A local energy with a node for a sech-type well on the line

(a) A particle on the line has H = −d²/dx² + V with V = −2 sech²x − 12 sech⁴x (ħ²/2m = 1). E₀ < E₁ < … are its levels among even states. Bound the excited level E₁.
(b) As in (a), with V = −2 sech²x − 20 sech⁴x.
(c) As in (a), with V = −2 sech²x − 36 sech⁴x.

Bounds are rounded outwards (lower ones down, upper ones up). Gaps and percentages come from the rounded numbers as printed.

(a) Put y = sech²x ∈ (0, 1], so that y′ = −2y tanh x, tanh²x = 1 − y and V = −2y − 12y².

Let ξ = P exp(−∫W dx) have one node in x > 0. States that vanish at ξ's node form a subspace of codimension one, on which Barta's argument works on each side, so E₁ ≥ inf U with U = Hξ/ξ = V + W′ − W² + (2WP′ − P″)/P. W is chosen to cancel the pole, and primes mean d/dx.

Take P = y − 5/6 and W = (9y/5) tanh x. Then
  2WP′ − P″ = −4y − 6y²/5 + 36y³/5 = (24y/5 + 36y²/5)(y − 5/6)
  V + W′ − W² = −28y/5 − 246y²/25 + 81y³/25
  U = −4y/5 − 66y²/25 + 81y³/25
  U + 3/4 = 3/4 − 4y/5 − 66y²/25 + 81y³/25 = (y − 2/3)²(42/25 + 81y/25) + 1/300 ≥ 0
so E₁ ≥ −3/4 = −0.75.

Upper bound. The eigenvalues of H on any two-dimensional subspace, its Ritz values, lie above E₀ and E₁ in turn. Take φ = (sech x)^(1/2) and the orthogonal χ = (y − 1/2)φ. Matrix elements are taken as (g, Hh) = ∫(g′h′ + Vgh). Averaging over the normalized φ², ⟨yⁿ⁺¹⟩/⟨yⁿ⟩ = (2n + 1)/(2(n + 1)), so ⟨y⟩ = 1/2, ⟨y²⟩ = 3/8, ⟨y³⟩ = 5/16 and ⟨y⁴⟩ = 35/128. Then
  (φ, Hφ) = ⟨1/4 − 9y/4 − 12y²⟩ = 1/4 − 9/8 − 9/2 = −43/8
  (φ, Hχ) = ⟨−1/8 + 19y/8 + 11y²/4 − 12y³⟩ = −1/8 + 19/16 + 33/32 − 15/4 = −53/32
  (χ, Hχ) = ⟨1/16 − 29y/16 + 13y²/2 + 15y³/4 − 12y⁴⟩ = 1/16 − 29/32 + 39/16 + 75/64 − 105/32 = −33/64
  ‖χ‖² = ⟨1/4 − y + y²⟩ = 1/4 − 1/2 + 3/8 = 1/8
The Ritz values solve (E + 43/8)(E + 33/8) = 2809/128, so E₀ ≤ −19/4 − √((5/8)² + 2809/128) = −19/4 − √5718/16 < −9.47 and E₁ ≤ −19/4 + √((5/8)² + 2809/128) = √5718/16 − 19/4 < −0.02.

So −0.75 ≤ E₁ ≤ −0.02, a gap of 7.6% of the spacing E₁ − E₀ (9.62). Numerically (uncertified) E₁ ≈ −0.077. On the same scale the lower bound misses it by 7.0%, and the upper by 0.59%.

(b) Put y = sech²x ∈ (0, 1], so that y′ = −2y tanh x, tanh²x = 1 − y and V = −2y − 20y².

Take P = y − 9/10 and W = (35y/9) tanh x. Then
  2WP′ − P″ = −4y − 86y²/9 + 140y³/9 = (40y/9 + 140y²/9)(y − 9/10)
  V + W′ − W² = −88y/9 − 1900y²/81 + 1225y³/81
  U = −16y/3 − 640y²/81 + 1225y³/81
  U + 23/8 = 23/8 − 16y/3 − 640y²/81 + 1225y³/81 = (1225/81)y(y − 3/5)² + (830/81)(y − 873/1660)² + 17/415 ≥ 0
so E₁ ≥ −23/8 > −2.88.

Upper bound. Take φ = sech²x and the orthogonal χ = (y − 4/5)φ. Averaging over the normalized φ², ⟨yⁿ⁺¹⟩/⟨yⁿ⟩ = 2(n + 2)/(2n + 5), so ⟨y⟩ = 4/5, ⟨y²⟩ = 24/35, ⟨y³⟩ = 64/105 and ⟨y⁴⟩ = 128/231. Then
  (φ, Hφ) = ⟨4 − 6y − 20y²⟩ = 4 − 24/5 − 96/7 = −508/35
  (φ, Hχ) = ⟨−16/5 + 64y/5 + 6y² − 20y³⟩ = −16/5 + 256/25 + 144/35 − 256/21 = −544/525
  (χ, Hχ) = ⟨64/25 − 416y/25 + 96y²/5 + 14y³ − 20y⁴⟩ = 64/25 − 1664/125 + 2304/175 + 128/15 − 2560/231 = −3904/28875
  ‖χ‖² = ⟨16/25 − 8y/5 + y²⟩ = 16/25 − 32/25 + 24/35 = 8/175
The Ritz values solve (E + 508/35)(E + 488/165) = 36992/1575, so E₀ ≤ −2018/231 − √((6674/1155)² + 36992/1575) < −16.27 and E₁ ≤ −2018/231 + √((6674/1155)² + 36992/1575) < −1.19.

So −2.88 ≤ E₁ ≤ −1.19, a gap of 11% of the spacing E₁ − E₀ (15.0). Numerically (uncertified) E₁ ≈ −1.296. On the same scale the lower bound misses it by 11%, and the upper by 0.71%.

(c) Put y = sech²x ∈ (0, 1], so that y′ = −2y tanh x, tanh²x = 1 − y and V = −2y − 36y².

Take P = y − 14/15 and W = (45y/7) tanh x. Then
  2WP′ − P″ = −4y − 138y²/7 + 180y³/7 = (30y/7 + 180y²/7)(y − 14/15)
  V + W′ − W² = −104y/7 − 2844y²/49 + 2025y³/49
  U = −74y/7 − 1584y²/49 + 2025y³/49
  U + 28/3 = 28/3 − 74y/7 − 1584y²/49 + 2025y³/49 = (y − 2/3)²(920/49 + 2025y/49) + 4(y − 41/84)² + 1/28 ≥ 0
so E₁ ≥ −28/3 > −9.34.

Upper bound. Take φ = sech⁴x and the orthogonal χ = (y − 8/9)φ. Averaging over the normalized φ², ⟨yⁿ⁺¹⟩/⟨yⁿ⟩ = 2(n + 4)/(2n + 9), so ⟨y⟩ = 8/9, ⟨y²⟩ = 80/99, ⟨y³⟩ = 320/429 and ⟨y⁴⟩ = 896/1287. Then
  (φ, Hφ) = ⟨16 − 18y − 36y²⟩ = 16 − 16 − 320/11 = −320/11
  (φ, Hχ) = ⟨−128/9 + 40y + 6y² − 36y³⟩ = −128/9 + 320/9 + 160/33 − 3840/143 = −96/143
  (χ, Hχ) = ⟨1024/81 − 512y/9 + 484y²/9 + 26y³ − 36y⁴⟩ = 1024/81 − 4096/81 + 3520/81 + 640/33 − 3584/143 = −1600/11583
  ‖χ‖² = ⟨64/81 − 16y/9 + y²⟩ = 64/81 − 128/81 + 80/99 = 16/891
The Ritz values solve (E + 320/11)(E + 100/13) = 46656/1859, so E₀ ≤ −2630/143 − √((1530/143)² + 46656/1859) < −30.20 and E₁ ≤ −2630/143 + √((1530/143)² + 46656/1859) < −6.57.

So −9.34 ≤ E₁ ≤ −6.57, a gap of 12% of the spacing E₁ − E₀ (23.6). Numerically (uncertified) E₁ ≈ −6.674. On the same scale the lower bound misses it by 11%, and the upper by 0.44%.